Two qubits with Heisenberg exchange, and one mode with transverse coupling

With Pauli matrices X, Y, Z and an untruncated oscillator a, in units of a's quantum,
H = 0.5(Z₁ + Z₂) − 0.25(X₁X₂ + Y₁Y₂ + Z₁Z₂) + a†a + (0.8X₁ + 0.4X₂)(a + a†).
Bound the ground energy E from below, by sums of squares and by constraints on the ground state's moments.

Bounds are rounded outwards (lower ones down, upper ones up). Gaps and percentages come from the printed numbers, unless stated otherwise.

H is real and commutes with Z₁Z₂(−1)^(a†a). A Ritz state with up to 12 quanta gives E ≤ −1.9494238, which is S ≈ 0.699 below the uncoupled level at −1.250. Dropping the square A†A with A = 0.8X₁ + 0.4X₂ + a leaves −0.8 + 0.5(Z₁ + Z₂) − 0.89X₁X₂ − 0.25(Y₁Y₂ + Z₁Z₂), so E ≥ −2.2373, a gap of 0.41 S.

Any other squares A†A may be dropped too, if what remains acts on the qubits alone. Letting A combine a, a† and qubit operators of the same symmetry gives −2.0077, closing 80% of that gap. Further terms in A, the best pair first, with the runners-up in brackets:
X₁X₂a and X₁X₂a†: −1.9545, 98% closed (in their place, the pair with Z₁a would reach about −1.9786 and that with Z₁Z₂a −1.9800).
Z₂a and Z₂a†: −1.9524, 99% closed (in their place, the pair with iX₁Y₂a would reach about −1.9524 and that with Y₁Y₂a −1.9533).
Y₁Y₂a and Y₁Y₂a†: −1.9509, 99% closed (in their place, the pair with Z₁Z₂a would reach about −1.9513 and that with iY₁X₂a −1.9515).

Pruned and rounded, such a certificate is H = R + Σ Qᵢⱼvᵢ†vⱼ, with Q positive semidefinite and given by its lower triangle:
v = (X₁, iY₁, X₂, X₁Z₂, Z₁X₂, iZ₁Y₂, a, a†, X₁X₂a, X₁X₂a†),
Q = [0.697; −0.228, 0.353; 0.26, 0.071, 0.246; 0.153, 0.101, 0.143, 0.123; 0.238, −0.23, 0.022, −0.026, 0.176; −0.099, 0.143, 0.024, 0.037, −0.097, 0.06; 0.557, −0.138, 0.221, 0.144, 0.158, −0.059, 0.461; −0.136, −0.156, −0.163, −0.144, 0.06, −0.059, −0.139, 0.176; 0.177, 0.11, 0.227, 0.131, −0.01, 0.039, 0.155, −0.155, 0.221; 0.165, 0.108, 0.152, 0.131, −0.028, 0.039, 0.155, −0.155, 0.139, 0.142].
Expanding reproduces H's terms with oscillators, for example:
X₁a: 0.557 − 0.136 + 0.227 + 0.152 = 0.8
X₂a: 0.177 + 0.165 + 0.221 − 0.163 = 0.4
a†a: 0.461 + 0.176 + 0.221 + 0.142 = 1
iY₁a: 0.138 − 0.156 − 0.01 + 0.028 = 0
iY₂a: 0.131 − 0.131 = 0
X₁Z₂a: 0.144 − 0.144 = 0
iY₁Z₂a: −0.039 + 0.039 = 0
Z₁X₂a: −0.11 − 0.108 + 0.158 + 0.06 = 0
iZ₁Y₂a: 0.059 − 0.059 = 0
a²: −0.139 + 0.139 = 0
What remains is R = −1.973, so E ≥ −1.973. This short version closes 92% of the first gap.

Allowing every A that is linear in the oscillator is the same as minimizing ⟨H⟩ over moments of degree 2 with all ⟨A†A⟩ ≥ 0, and gives −1.95018. An eigenstate also has ⟨[H, O]⟩ = 0, which that optimum violates. Of the most violated cases, these four gain most, with shares from unrounded bounds:
[H, X₁X₂a²] = −0.8X₁a − 1.6X₂a − 2X₁X₂a² + i(X₁Y₂a² + Y₁X₂a²) has the mean −0.013. Imposed alone, it closes 1.8% of what is left.
[H, X₂a] = −0.4 − 0.8X₁X₂ − X₂a + iY₂a + 0.5i(Y₁Z₂a − Z₁Y₂a) has the mean −0.0042. Imposed alone, it closes 1.6% of what is left.
[H, X₁a] = −0.8 − 0.4X₁X₂ − X₁a + iY₁a − 0.5i(Y₁Z₂a − Z₁Y₂a) has the mean 0.0036. Imposed alone, it closes 1.5% of what is left.
[H, X₁Z₂a] = −0.8Z₂ − 0.4iX₁Y₂ − 0.5i(Y₁a − Y₂a) − X₁Z₂a + iY₁Z₂a − 0.8i(X₁Y₂a² + X₁Y₂a†a) has the mean −0.0039. Imposed alone, it closes under 1% of what is left.
A ground state has ⟨O†[H, O]⟩ ≥ 0 as well, since O cannot lower its energy. One case limits the fourth moment:
O = a²: ⟨1.6X₁a†²a + 0.8X₂a†²a + 2a†²a²⟩ ≤ 0.

In the table O runs over the products whose commutator fits the degree, and ⟨Oᵢ†[H, Oⱼ]⟩ is a positive matrix.
constraints | moments | lower bound | gap/S | time
degree 2: squares | 27 | −1.95018 | 0.0011 | 10 ms
and [H, O] | 27 | −1.949516 | 1.3e-4 | 20 ms
and O†[H, O] | 27 | −1.949482 | 8.3e-5 | 40 ms
degree 4: squares alone | 65 | −1.95018 | 0.0011 | 40 ms
and O†[H, O] for O = a² | 65 | −1.94998 | 8.0e-4 | 40 ms
and [H, O] | 65 | −1.949434 | 1.5e-5 | 40 ms
and O†[H, O] | 65 | −1.9494252* | 2.0e-6 | 0.1 s
*Proved, but the solver was too inaccurate to tell whether these constraints give more.
Squares of degree 4 alone gain nothing, as their quartic terms cannot cancel. The solver's residuals are bounded with the ground state's ‖aᵏψ‖ ≤ 1.2ᵏ, which follows from taking those powers for O. Maximizing ⟨H⟩ under the last row's constraints gives E ≤ −1.9494219 with no trial state.

With ⟨H⟩ held below the Ritz bound, the sixth row encloses these moments of the equal mixture of ground states:
moment | first row's optimum (uncertified) | proved
⟨Z₁⟩ | −0.436 | [−0.4395, −0.4385]
⟨Z₂⟩ | −0.577 | [−0.5775, −0.5767]
⟨X₁X₂⟩ | 0.728 | [0.7177, 0.7187]
⟨Y₁Y₂⟩ | −0.057 | [−0.0478, −0.0473]
⟨Z₁Z₂⟩ | 0.314 | [0.314, 0.316]
⟨X₁a⟩ | −0.944 | [−0.934, −0.932]
⟨X₂a⟩ | −0.868 | [−0.863, −0.861]
⟨a²⟩ | 1.102 | [1.090, 1.093]
⟨a†a⟩ | 1.007 | [0.987, 0.989]